Building a superpotential for a two-Gaussian nucleon–nucleon potential, one function at a time

In the continuum in three dimensions, H = −41.5∇² + V(r), in MeV and fm, with V(r) = 150e^(−1.5r²) − 240e^(−0.6r²). Bound the lowest level E with ℓ = 0 by factorizing H. Errors are relative to the binding energy.

Bounds are rounded outwards (lower ones down, upper ones up). Errors come from the printed numbers, unless stated otherwise.

For ℓ = 0 and any φ(r), let A = d/dr − 1/r + φ. On reduced radial functions H = 41.5A†A + L, where L = V + 41.5(φ′ + 2φ/r − φ²), so E ≥ inf L (Barta), as A†A ≥ 0. If the solution of Au = 0 has a finite norm and energy, it gives the upper bound ⟨L⟩. Maximizing inf L is a convex problem. Of 27 candidate terms, each step adds the one that does best and can be rounded and proved in interval arithmetic, with near ties going to the shorter formula. A few of the others, picked by rank, are compared with it, using unrounded and uncertified optima. The tables give each step's bounds, L at a few radii, and the time to round and prove the lower bound. Errors are measured from the middle of the node count's interval.

1. Alone, r/(4 + r²) leaves an error of 57%. Using r e^(−0.5r) instead would make it 1.2 times as large, and using r e^(−0.04r²) instead would make it 1.3 times as large. With φ = 4r/(4 + r²), L = 498/(4 + r²) − 996r²/(4 + r²)² − 240e^(−0.6r²) + 150e^(−1.5r²) ≥ −40.9, tightest at r ≈ 1.2. Here u = r (4 + r²)⁻².
2. Adding r e^(−r²) removes 96% of the error. That gain would be 85% as large with r/(1 + r²), under 1% with 1/√r and under 1% with a constant. With φ = 4.764r/(4 + r²) − 0.63r e^(−r²), L = 593.118/(4 + r²) − 1337.283384r²/(4 + r²)² − 240e^(−0.6r²) − 78.435e^(−r²) + 52.29r²e^(−r²) + 249.10956r²e^(−r²)/(4 + r²) + 150e^(−1.5r²) − 16.47135r²e^(−2r²) ≥ −26.68, tightest at r ≈ 0.94 and 2.8. Here u = r (4 + r²)^(−2.382) exp(−0.315e^(−r²)).
3. Adding r/√(0.25 + r²) removes 43% of the error. That gain would be 86% as large with r e^(−0.5r), under 1% with 1/√r and under 1% with a constant. With φ = 5r/(4 + r²) − 0.606r e^(−r²) − 0.0663r/√(0.25 + r²), φ′ = −5(2 + r)(r − 2)/(4 + r²)² + 0.606(2r² − 1)e^(−r²) − 0.1326/(1 + 4r²)^(3/2) and L ≥ −26.4, tightest at r ≈ 0.97 and 2.7.
4. Adding e^(−r) removes 35% of the error. That gain would be 99% as large with 1/(2 + r). With φ = 5.3r/(4 + r²) − 0.59r e^(−r²) − 0.153r/√(0.25 + r²) + 0.0302e^(−r), φ′ = −5.3(2 + r)(r − 2)/(4 + r²)² + 0.59(2r² − 1)e^(−r²) − 0.306/(1 + 4r²)^(3/2) − 0.0302e^(−r) and L ≥ −26.27, tightest at r ≈ 0.34, 1.1 and 2.0.
5. Adding r e^(−0.5r) removes 61% of the error. That gain would be 72% as large with e^(−0.2r). With φ = 7.6r/(4 + r²) − 0.63r e^(−r²) + 0.11r/√(0.25 + r²) + 0.017e^(−r) − 1.1143r e^(−0.5r), φ′ = −7.6(2 + r)(r − 2)/(4 + r²)² + 0.63(2r² − 1)e^(−r²) + 0.22/(1 + 4r²)^(3/2) − 0.017e^(−r) + 0.55715(r − 2)e^(−0.5r) and L ≥ −26.123, tightest at r ≈ 0.82 and 1.7.

A validated node count gives −26.027083 < E < −26.027082.
step | lower | error | upper | error | L(0.2) | L(0.79) | L(1.4) | L(2.2) | L(4) | time
1 | −40.9 | 57% | −25.11 | 3.5% | 27.8 | −27.6 | −37.5 | −18.4 | −15.0 | 10 ms
2 | −26.68 | 2.5% | −26.006 | 0.081% | −21.10 | −26.46 | −26.10 | −26.32 | −23.85 | 50 ms
3 | −26.4 | 1.4% | u ∉ L² | – | −25.63 | −26.22 | −26.10 | −26.23 | −23.09 | 70 ms
4 | −26.27 | 0.93% | u ∉ L² | – | −24.56 | −26.10 | −26.23 | −26.26 | −22.08 | 0.1 s
5 | −26.123 | 0.37% | −26.02666 | 0.0016% | −26.102 | −26.120 | −26.037 | −25.964 | −25.628 | 0.1 s

Refitting without one term multiplies the final unrounded error by 9.2 (r/(4 + r²)), 78 (r e^(−r²)), 1.4 (r/√(0.25 + r²)), 3.8 (e^(−r)) and 2.5 (r e^(−0.5r)). At step 4 the dual optimum (uncertified), the lowest-energy distribution that these terms can't rule out, puts probabilities 0.06, 0.53 and 0.41 at r ≈ 0.335, 1.03 and 2.29. Its ⟨r⟩ ≈ 1.50 and ⟨V⟩ ≈ −61.2 compare with the true 1.51 and −61.9.